A sum of squares for spinless fermions on a graph of seven sites and nine bonds

The c are fermion operators, and n = c†c. There are N particles. Enclose the lowest eigenvalue E₀ of
  (a) H = 3n₁n₂ + 3n₁n₃ + 3n₂n₄ + 3n₂n₅ + 3n₃n₆ + 3n₃n₇ + 3n₄n₅ + 3n₄n₆ + 3n₅n₇ − (3c†₁c₂ − 2c†₁c₃ + c†₂c₄ + c†₂c₅ − 2c†₃c₆ − 2c†₃c₇ + c†₄c₅ + 3c†₄c₆ + 3c†₅c₇ + h.c.); N = 2
  (b) H = 2n₁n₂ + 2n₁n₃ − n₂n₄ − n₂n₅ + 2n₃n₆ + 2n₃n₇ − n₄n₅ + 2n₄n₆ + 2n₅n₇ − (2c†₁c₂ + 2c†₁c₃ + 2c†₂c₄ + 2c†₂c₅ + 2c†₃c₆ + 2c†₃c₇ + 2c†₄c₅ + 2c†₄c₆ + 2c†₅c₇ + h.c.); N = 2

Bounds are rounded outwards (lower ones down, upper ones up). Unless stated otherwise, percentages come from the rounded numbers as printed.

(a) The aim is to write the energy as a constant plus squares A†A, whose means cannot be negative. H is unchanged by complex conjugation and the site permutations (1 6 7)(2 4 5) and (1 6)(2 4). Average the ground state over the group that these generate, and write ≃ between operators that then have equal means. Then H ≃ −18c†₁c₂ + 12c†₁c₃ − 6c†₂c₄ + 9n₁n₂ + 9n₁n₃ + 9n₂n₄. Take
  A₁ = 3c₂ + 7c₃ − 8c₄ + 2c₅ + 10c₆ + 2c₇
    A₁†A₁ = 9n₂ + 49n₃ + 64n₄ + 4n₅ + 100n₆ + 4n₇ + (21c†₂c₃ − 24c†₂c₄ + 6c†₂c₅ + 30c†₂c₆ + 6c†₂c₇ − 56c†₃c₄ + 14c†₃c₅ + 70c†₃c₆ + 14c†₃c₇ − 16c†₄c₅ − 80c†₄c₆ − 16c†₄c₇ + 20c†₅c₆ + 4c†₅c₇ + 20c†₆c₇ + h.c.) ≃ 104n₁ + 77n₂ + 49n₃ − 152c†₁c₂ + 168c†₁c₃ + 80c†₁c₄ + 40c†₁c₆ − 42c†₂c₃ − 68c†₂c₄
  A₂ = 4c†₁ + 4c†₂ − 4c†₃ + 3c†₄ + 4c†₅ + 3c†₆ + 4c†₇
    A₂†A₂ = 98 − 16n₁ − 16n₂ − 16n₃ − 9n₄ − 16n₅ − 9n₆ − 16n₇ − (16c†₁c₂ − 16c†₁c₃ + 12c†₁c₄ + 16c†₁c₅ + 12c†₁c₆ + 16c†₁c₇ − 16c†₂c₃ + 12c†₂c₄ + 16c†₂c₅ + 12c†₂c₆ + 16c†₂c₇ − 12c†₃c₄ − 16c†₃c₅ − 12c†₃c₆ − 16c†₃c₇ + 12c†₄c₅ + 9c†₄c₆ + 12c†₄c₇ + 12c†₅c₆ + 16c†₅c₇ + 12c†₆c₇ + h.c.) ≃ 98 − 41n₁ − 41n₂ − 16n₃ − 82c†₁c₂ + 88c†₁c₃ − 160c†₁c₄ − 80c†₁c₆ + 88c†₂c₃ − 80c†₂c₄
  A₃ = 4n₆ − 5c†₆c₄ (a G condition, as squares of one-body operators are called)
    A₃†A₃ = 25n₄ + 16n₆ − 25n₄n₆ − (20c†₄c₆ + h.c.) ≃ 16n₁ + 25n₂ − 40c†₁c₂ − 25n₁n₂
  (Σn − 2) ≃ −2 + 3n₁ + 3n₂ + n₃, whose mean is 0
Let W = 2A₁†A₁ + A₂†A₂ + 6A₃†A₃ − 88(Σn − 2), and compare it with the energy term by term:
operator | coefficient in W | in 36H
c†₁c₂ | 2·(−152) − 82 + 6·(−40) = −626 | −648
c†₁c₃ | 2·168 + 88 = 424 | 432
c†₂c₄ | 2·(−68) − 80 = −216 | −216
n₁n₂ | 6·(−25) = −150 | 324
n₁n₃ | 0 | 324
n₂n₄ | 0 | 324
n₂ | 2·77 − 41 + 6·25 − 88·3 = −1 | 0
c†₂c₃ | 2·(−42) + 88 = 4 | 0
c†₁c₄ | 2·80 − 160 = 0 | 0
n₃ | 2·49 − 16 − 88 = −6 | 0
n₁ | 2·104 − 41 + 6·16 − 88·3 = −1 | 0
c†₁c₆ | 2·40 − 80 = 0 | 0
1 | 98 − 88·(−2) = 274 | 0
So 36H ≃ W − 274 + n₁ + n₂ + 6n₃ − 22c†₁c₂ + 8c†₁c₃ − 4c†₂c₃ + 474n₁n₂ + 324n₁n₃ + 324n₂n₄. As ⟨W⟩ ≥ 0 and products of n's have means in [0, 1] and the other terms in [−½, ½], E₀ ≥ (−274 − 11 − 4 − 2)/36 = −97/12 ≥ −8.0834.

For an upper bound, fill the orthogonal orbitals (3, 2, −1, −1, 2, −1, 2) and (0, 0, −1, 2, 1, 3, 1). Then γᵢⱼ = ⟨c†ᵢcⱼ⟩ is the sum of vᵢvⱼ/|v|² over the orbitals v, so γ₁₁ = 3/8, γ₂₂ = γ₂₅ = 1/6, γ₃₃ = 5/48, γ₄₄ = 7/24, γ₅₅ = γ₇₇ = γ₅₇ = 11/48, γ₆₆ = 29/48, γ₁₂ = 1/4, γ₁₃ = −1/8, γ₂₄ = −1/12, γ₃₆ = γ₃₇ = −7/48, γ₄₅ = 1/24, γ₄₆ = 5/12. By Wick's theorem, ⟨nᵢnⱼ⟩ = γᵢᵢγⱼⱼ − γᵢⱼ², so ⟨n₁n₂⟩ = ⟨n₅n₇⟩ = 0, ⟨n₁n₃⟩ = 3/128, ⟨n₂n₄⟩ = ⟨n₃n₆⟩ = 1/24, ⟨n₂n₅⟩ = 1/96, ⟨n₃n₇⟩ = ⟨n₄n₆⟩ = 1/384, ⟨n₄n₅⟩ = 25/384. This gives −6·(1/4) + 4·(−1/8) − 2·(−1/12) − 2·(1/6) + 8·(−7/48) − 2·(1/24) − 6·(5/12) − 6·(11/48) = −175/24 from the hopping and 3·(3/128) + 6·(1/24) + 3·(1/96) + 6·(1/384) + 3·(25/384) = 9/16 from the interaction. So ⟨H⟩ = −323/48 ≤ −6.7291.

Hence −8.0834 ≤ E₀ ≤ −6.7291, a gap of 19% of the energy that the trial state gains by hopping (7.292). Numerically (uncertified) E₀ ≈ −7.0496, so the lower bound has 76% of the slack. Of the unrounded lower bound's slack in the ground state, in shares rounded to add up, the squares in turn hold 11%, 6%, 2%, and the leftover terms 81%.

(b) Average as before. Then H ≃ −12c†₁c₂ − 12c†₁c₃ − 12c†₂c₄ + 6n₁n₂ + 6n₁n₃ − 3n₂n₄. Take
  A₁ = 3c₂ − 5c₃ − 5c₅ + c₆ + 9c₇
    A₁†A₁ = 9n₂ + 25n₃ + 25n₅ + n₆ + 81n₇ − (15c†₂c₃ + 15c†₂c₅ − 3c†₂c₆ − 27c†₂c₇ − 25c†₃c₅ + 5c†₃c₆ + 45c†₃c₇ + 5c†₅c₆ + 45c†₅c₇ − 9c†₆c₇ + h.c.) ≃ 82n₁ + 34n₂ + 25n₃ − 90c†₁c₂ − 100c†₁c₃ + 50c†₁c₄ + 18c†₁c₆ + 20c†₂c₃ − 30c†₂c₄
  A₂ = 3c†₁ + 3c†₂ + 2c†₃ + 3c†₄ + 3c†₅ + c†₆ + 3c†₇
    A₂†A₂ = 50 − 9n₁ − 9n₂ − 4n₃ − 9n₄ − 9n₅ − n₆ − 9n₇ − (9c†₁c₂ + 6c†₁c₃ + 9c†₁c₄ + 9c†₁c₅ + 3c†₁c₆ + 9c†₁c₇ + 6c†₂c₃ + 9c†₂c₄ + 9c†₂c₅ + 3c†₂c₆ + 9c†₂c₇ + 6c†₃c₄ + 6c†₃c₅ + 2c†₃c₆ + 6c†₃c₇ + 9c†₄c₅ + 3c†₄c₆ + 9c†₄c₇ + 3c†₅c₆ + 9c†₅c₇ + 3c†₆c₇ + h.c.) ≃ 50 − 19n₁ − 27n₂ − 4n₃ − 42c†₁c₂ − 28c†₁c₃ − 84c†₁c₄ − 30c†₁c₆ − 36c†₂c₃ − 54c†₂c₄
  A₃ = n₄ − c†₄c₂ − n₂n₄
    A₃†A₃ = n₂ + n₄ − 2n₂n₄ − (c†₂c₄ + h.c.) ≃ 2n₂ − 2c†₂c₄ − 2n₂n₄
  (Σn − 2) ≃ −2 + 3n₁ + 3n₂ + n₃, whose mean is 0
Let W = 5A₁†A₁ + 3A₂†A₂ + 132A₃†A₃ − 118(Σn − 2):
operator | in W | in 48H
c†₁c₂ | 5·(−90) + 3·(−42) = −576 | −576
c†₁c₃ | 5·(−100) + 3·(−28) = −584 | −576
c†₂c₄ | 5·(−30) + 3·(−54) + 132·(−2) = −576 | −576
n₁n₂ | 0 | 288
n₁n₃ | 0 | 288
n₂n₄ | 132·(−2) = −264 | −144
n₂ | 5·34 + 3·(−27) + 132·2 − 118·3 = −1 | 0
c†₂c₃ | 5·20 + 3·(−36) = −8 | 0
c†₁c₄ | 5·50 + 3·(−84) = −2 | 0
n₃ | 5·25 + 3·(−4) − 118 = −5 | 0
n₁ | 5·82 + 3·(−19) − 118·3 = −1 | 0
c†₁c₆ | 5·18 + 3·(−30) = 0 | 0
1 | 3·50 − 118·(−2) = 386 | 0
So 48H ≃ W − 386 + n₁ + n₂ + 5n₃ + 8c†₁c₃ + 2c†₁c₄ + 8c†₂c₃ + 288n₁n₂ + 288n₁n₃ + 120n₂n₄. Thus E₀ ≥ (−386 − 4 − 1 − 4)/48 = −395/48 ≥ −8.2292.

For an upper bound, fill the orthogonal orbitals (2, 3, 2, 3, 3, 2, 1) and (1, −1, 2, −1, −1, 1, 1). Then γ₁₁ = γ₆₆ = 1/5, γ₂₂ = γ₄₄ = γ₅₅ = γ₂₄ = γ₂₅ = γ₄₅ = 13/40, γ₃₃ = 1/2, γ₇₇ = 1/8, γ₁₂ = γ₄₆ = 1/20, γ₁₃ = γ₃₆ = 3/10, γ₃₇ = 1/4, γ₅₇ = −1/40. By Wick's theorem, ⟨n₁n₂⟩ = ⟨n₄n₆⟩ = 1/16, ⟨n₁n₃⟩ = ⟨n₃n₆⟩ = 1/100, ⟨n₂n₄⟩ = ⟨n₂n₅⟩ = ⟨n₃n₇⟩ = ⟨n₄n₅⟩ = 0, ⟨n₅n₇⟩ = 1/25. This gives −8·(1/20) − 8·(3/10) − 12·(13/40) − 4·(1/4) − 4·(−1/40) = −38/5 from the hopping and 4·(1/16) + 4·(1/100) + 2·(1/25) = 37/100 from the interaction. So ⟨H⟩ = −7.23.

Hence −8.2292 ≤ E₀ ≤ −7.23, a gap of 13% of the energy that the trial state gains by hopping (7.6). Numerically E₀ ≈ −7.4209, so the lower bound has 81% of the slack. The squares hold 2%, 28%, 1%, and the leftover terms 69%.